Casimir bounds for Cr₈Ni₄ as a polyhedron of 16 triangles and 2 quadrilaterals

Sites 1, 5, 7, 10 are Ni²⁺ (s = 1); sites 2, 3, 4, 6, 8, 9, 11, 12 are Cr³⁺ (s = 3/2). H = Σ J Sᵢ·Sⱼ over 28 bonds (model values, cm⁻¹):
J = 20 on 1–2, 1–4, 1–6, 1–12, 3–5, 4–5, 4–10, 5–6, 5–9, 6–7, 7–8, 7–9, 7–12, 9–10, 10–11, 10–12
J = 12 on 2–3, 2–4, 2–6, 3–4, 3–6, 4–9, 6–12, 8–9, 8–11, 8–12, 9–11, 11–12
Bound E₀, the lowest of its 5,308,416 energies, by splitting H into solvable pieces.

Bounds are rounded outwards (lower ones down, upper ones up). Gaps, the slack and its shares come from the printed numbers.

If H is a sum of pieces, E₀ is at least the sum of their lowest eigenvalues. S(A) sums the spins on the sites A, so S(A)² = Σ s(s+1) + 2Σ Sᵢ·Sⱼ. Two such spins of sizes a and b, coupled to c (written a ⊗ b → c), have S(A)·S(B) = [c(c+1) − a(a+1) − b(b+1)]/2. Images are under the 4 symmetries generated by (1 5)(2 3)(4 6)(7 10)(8 11)(9 12) and (1 7)(2 8)(3 11)(4 9)(5 10)(6 12).

Minimizing each bond, E₀ ≥ −16×20×1×(3/2 + 1) − 12×12×(3/2)×(3/2 + 1) = −1340. That would need S₄·S(1,2,3,5,9,10) = −3×2.5 − 3×3.75 = −18.75, below its minimum −12.75.

A star is a site with some of its neighbours. A linear program shares the couplings among stars:
  6 S₄·S(1,2,3,5,9,10) ≥ −6×(3/2)×(15/2 + 1) = −76.5; likewise S₆·S(1,2,3,5,7,12), S₉·S(4,5,7,8,10,11) and S₁₂·S(1,6,7,8,10,11)
  14 S₁·S(2,4,6,12) ≥ −14×1×(6 + 1) = −98; likewise S₅·S(3,4,6,9), S₇·S(6,8,9,12) and S₁₀·S(4,9,11,12)
  6 S₂·S(1,3,4,6) ≥ −6×(3/2)×(11/2 + 1) = −58.5; likewise S₃·S(2,4,5,6), S₈·S(7,9,11,12) and S₁₁·S(8,9,10,12)
Pairs in several pieces get their full J: 14 + 6 = 20 on 1–2, 1–4, 1–6, 1–12; 2×6 = 12 on 2–3, 2–4, 2–6, 4–9 (and pairs equivalent by symmetry). So E₀ ≥ −4×76.5 − 4×98 − 4×58.5 = −932. No weights do better: ⟨Sᵢ·Sⱼ⟩ = −1.5 on 1–2, 1–4, 1–6; −2.5 on 1–12; −3.25 on 2–3; −2.25 on 2–4, 4–9; −2.75 on 2–6 (and images) obeys all such inequalities at this energy. But it makes S(2,3,4)² = 11.25 + 2×(−3.25 − 2.25 − 2.75) = −5.25, below its minimum 0.75.

Adding triangles:
  8 S₁·S(2,4,6,12) ≥ −8×1×(6 + 1) = −56; likewise S₅·S(3,4,6,9), S₇·S(6,8,9,12) and S₁₀·S(4,9,11,12)
  6 S₁·S(4,12) ≥ −6×1×(3 + 1) = −24; likewise S₅·S(6,9), S₇·S(6,9) and S₁₀·S(4,12)
  3 S(1,2,4)² ≥ 0; likewise S(3,5,6)², S(7,8,9)² and S(10,11,12)²
  3 S(1,2,6)² ≥ 0; likewise S(3,4,5)², S(7,8,12)² and S(9,10,11)²
  3 S(1,6,12)² ≥ 0; likewise S(4,5,9)², S(4,9,10)² and S(6,7,12)²
  3 S(2,3,4)² ≥ 3×(1/2)×(3/2) = 2.25; likewise S(2,3,6)², S(8,9,11)² and S(8,11,12)²
Pairs in several pieces get their full J: 8 + 2×6 = 20 on 1–2, 1–4, 1–6, 1–12; 2×6 = 12 on 2–3, 2–4, 2–6, 4–9 (and pairs equivalent by symmetry). Subtract the squares' s(s+1) terms, 36×2 + 108×3.75 = 477. So E₀ ≥ −4×56 − 4×24 + 4×2.25 − 477 = −788. Bicliques such as S(4,6)·S(1,2,3,5) gain nothing.

Any state's mean energy bounds E₀ from above. A collinear state with 2, 4, 6, 8, 9, 12 down frustrates 2–4, 2–6, 3–5, 4–9, 6–12, 8–9, 8–12, 10–11 and gives −14×30 − 6×27 + 6×27 + 2×30 = −360. In a coupled state Sᵢ acts as gᵢS(A) (projection theorem), with g = 1 at first. Joining A to B adds the energy K times the product S(A)·S(B), where K = Σ J gᵢgⱼ over the bonds between them:
  Align S(1,5,7,10) to 4: g = 1/4.
  Align S(4,6) to 3: g = 1/2.
  Align S(9,12) to 3: g = 1/2.
  S₈ with S₁₁, 3/2 ⊗ 3/2 → 1: product (2 − 3.75 − 3.75)/2 = −2.75, K = 12, energy −33; g scales by 1/2 and 1/2.
  S(8,11) with S(9,12), 1 ⊗ 3 → 2: product (6 − 2 − 12)/2 = −4, K = 4×12×(1/2)×(1/2) = 12, energy −48; g scales by (2 − 4)/6 = −1/3 and 4/3.
  S₂ with S₃, 3/2 ⊗ 3/2 → 1: product (2 − 3.75 − 3.75)/2 = −2.75, K = 12, energy −33; g scales by 1/2 and 1/2.
  S(2,3) with S(4,6), 1 ⊗ 3 → 2: product (6 − 2 − 12)/2 = −4, K = 4×12×(1/2)×(1/2) = 12, energy −48; g scales by (2 − 4)/6 = −1/3 and 4/3.
  S(2,3,4,6) with S(8,9,11,12), 2 ⊗ 2 → 4: product (20 − 6 − 6)/2 = 4, K = 2×12×(2/3)×(2/3) = 32/3, energy 128/3; g scales by 1/2 and 1/2.
  S(1,5,7,10) with S(2,3,4,6,8,9,11,12), 4 ⊗ 4 → 0: product (0 − 20 − 20)/2 = −20, K = 4×20×(−1/12)×(1/4) + 12×20×(1/4)×(1/3) = 55/3, energy −1100/3.
So E₀ ≤ −2×33 − 2×48 + 128/3 − 1100/3 = −486, with S = 0.

method | certified E₀ | relative gap to −525.49
28 bonds | ≥ −1340.00 | 155%
+ 316 stars | ≥ −932.00 | 77%
+ 16 triangles | ≥ −788.00 | 50%
+ 42 bicliques | ≥ −788.00 | 50%
+ mixtures of S(A)², S(B)², S(A)·S(B) on pairs, ≤ 6 connected sites, stars or bicliques (0.5 s) | ≥ −565.21 | 7.6%
SDP, ⟨O†O⟩ ≥ 0 for O linear in the spins (21 moments, <0.1 s) | ≥ −728.49 | 39%
SDP, O quadratic (612 moments, 0.7 s) | ≥ −536.12 | 2.0%
collinear | ≤ −360.00 | 31%
coupled | ≤ −486.00 | 7.5%
matrix-product state (80 multiplets kept, S = 0, 2 s) | ≤ −525.49 | 0

Uncertified ⟨Sᵢ·Sⱼ⟩, averaged over images, in the matrix-product state (coupled state in brackets): −0.17 (0.42) on 1–2, −1.72 (−1.67) on 1–4, −1.48 (−1.67) on 1–6, −1.66 (−1.67) on 1–12, −2.46 (−2.75) on 2–3, −0.82 (−1.00) on 2–4, −1.35 (−1.00) on 2–6, 1.67 (1.78) on 4–9. The last split's slack, −525.49 + 788 = 262.51, divides among its pieces by how far their means in that state (from unrounded correlations) exceed their minima:
piece | mean | minimum | share with images
3 S(1,6,12)² | 19.7 | 0 | 30%
8 S₁·S(2,4,6,12) | −40.2 | −56 | 24%
3 S(1,2,4)² | 12.2 | 0 | 19%
3 S(1,2,6)² | 10.5 | 0 | 16%
3 S(2,3,4)² | 6.0 | 2.25 | 6%
6 S₁·S(4,12) | −20.3 | −24 | 6%
Rounding makes the shares total 101%.